Free energy of a four-state model with exclusions on the square lattice

Each site of the infinite square lattice is in one of the states a, b, c, d. Nearest neighbours may not form the pairs ad, bc or dd, in either order. The states have activities (1, 2, 2, 3). Bound κ = lim Z^(1/N), where Z sums these weights on a rectangle of N sites with free boundaries. The free energy per site is −kT ln κ.

Bounds are rounded outwards (lower ones down, upper ones up), and the gaps between them come from the printed numbers.

Let λₙ and μₙ be the growth factors of Z per row on an open strip and on a cylinder, with rows of n sites. Building Z column by column instead uses a matrix S that is symmetric, because the weights are mirror symmetric. Rayleigh's principle for S, with half of a strip as trial vector, gives κ^(n−m) ≥ λₙ/λₘ for odd m < n, and tr Sⁿ gives κⁿ ≤ μₙ for even n (Calkin–Wilf).

Each growth factor is the top eigenvalue of a transfer matrix T. Rows equivalent under spatial symmetry or exchanging b with c form one class. Entry (i, j) sums the weights of all rows of class j that can follow one of class i. Rows that are forbidden, or that nothing can follow, are left out.

Strip of 1, on a, b, d: T = [1 4 0; 1 2 3; 0 4 0] has the characteristic factor x² − 6x + 4, so λ₁ = 3 + √5 ≈ 5.2361.
Strip of 2, on aa, ab, bb, bd: T = [1 8 8 0; 1 6 4 12; 1 4 4 12; 0 4 4 12] has the characteristic factor x³ − 22x² + 16x + 192, so λ₂ ≈ 20.786. Closing it changes nothing, so μ₂ = λ₂.
Strip of 3, on aaa, aab, aba, abb, abd, bab, bac, bbb, bbd, bdb, bdc, dbd: T = [1 8 4 16 0 8 8 16 0 0 0 0; 1 6 4 12 12 4 4 8 24 0 0 0; 1 8 2 8 0 8 8 8 0 24 24 0; 1 6 2 8 6 4 4 8 12 12 12 0; 0 4 0 4 0 8 8 8 0 24 24 0; 1 4 4 8 24 4 0 8 24 0 0 36; 1 4 4 8 24 0 4 0 24 0 0 36; 1 4 2 8 12 4 0 8 24 12 0 18; 0 4 0 4 0 4 4 8 12 12 12 0; 0 0 4 8 24 0 0 8 24 0 0 36; 0 0 4 8 24 0 0 0 24 0 0 36; 0 0 0 0 0 8 8 8 0 24 24 0] maps (30, 33, 47, 36, 42, 51, 47, 42, 29, 47, 43, 39) to (2514, 2776, 3956, 3018, 3556, 4286, 3934, 3550, 2432, 3920, 3584, 3280), so 3584/43 ≤ λ₃ ≤ 3556/42. Numerically, λ₃ ≈ 83.935.
Cylinder of 3, on aaa, aab, abb, bbb, bbd: T = [1 12 24 16 0; 1 10 16 8 24; 1 8 12 8 24; 1 6 12 8 36; 0 4 8 8 24] maps (47, 47, 42, 48, 34) to (2387, 2389, 2127, 2441, 1724), so 2127/42 ≤ μ₃ ≤ 2441/48. Numerically, μ₃ ≈ 50.739.
Cylinder of 4, on aaaa, aaab, aabb, abab, abac, abbb, abdb, abdc, bbbb, bbbd, bdbd, bdcd: T = [1 16 32 16 16 64 0 0 32 0 0 0; 1 14 24 12 12 40 24 24 16 48 0 0; 1 12 20 8 8 32 24 24 16 48 0 0; 1 12 16 12 8 32 48 48 16 48 72 72; 1 12 16 8 12 16 48 48 0 48 72 72; 1 10 16 8 4 32 36 24 16 72 36 36; 0 4 8 8 8 24 48 48 16 48 72 72; 0 4 8 8 8 16 48 48 0 48 72 72; 1 8 16 8 0 32 48 0 16 96 72 0; 0 4 8 4 4 24 24 24 16 72 36 36; 0 0 0 8 8 16 48 48 16 48 72 72; 0 0 0 8 8 16 48 48 0 48 72 72] maps (22, 28, 25, 56, 52, 40, 53, 50, 40, 35, 51, 49) to (6838, 8702, 7794, 17590, 16294, 12506, 16600, 15640, 12590, 10936, 15968, 15328), so 8702/28 ≤ μ₄ ≤ 12590/40. Numerically, μ₄ ≈ 312.96.

Each eigenvalue lies between a Rayleigh quotient and the largest ratio (Tv)ᵢ/vᵢ of a positive vector (Collatz–Wielandt), and what follows uses those enclosures unrounded, or the exact values. The table takes the best m, and gives the least gap so far in ln κ over the estimated entropy, Δ ≈ 0.69 per site. The time at n = 5 includes finding μ₅.
n | m | κ ≥ | κ ≤ | gap/Δ | time
2 | 1 | 3.9697 | 4.5592 | 20% | <0.01 s
3 | 1 | 4.0037 | – | 19% | <0.01 s
4 | 3 | 4.0728 | 4.2061 | 4.7% | <0.01 s
5 | 3 | 4.0845 | – | 4.3% | 0.01 s
6 | 5 | 4.1128 | 4.1645 | 1.8% | 0.04 s
7 | 5 | 4.1188 | – | 1.6% | 0.04 s
8 | 7 | 4.1333 | 4.1562 | 0.80% | 1 s
9 | 7 | 4.1364 | – | 0.69% | 2 s

Parity matters here: μ₃^(1/3) = 3.702 is below κ. The trial vector may also weight the states a, b, c, d along each side of the strip: (3, 2, 2, 4) lifts √(λ₃/λ₁) from 4.0037 to 4.0251.

Altogether 4.1364 ≤ κ ≤ 4.1562, so 1.4198 ≤ ln κ ≤ 1.4247. With all weights raised to the powers 1 ∓ 0.2, μ₈ gives κ ≤ 3.5935 and κ ≤ 4.8344. As ln κ is convex in that power, chords to κ ≥ 4.1364 bound its slope, the mean log weight per site: 0.703 ≤ ⟨ln w⟩ ≤ 0.780. So the entropy has 0.639 ≤ ln κ − ⟨ln w⟩ ≤ 0.722.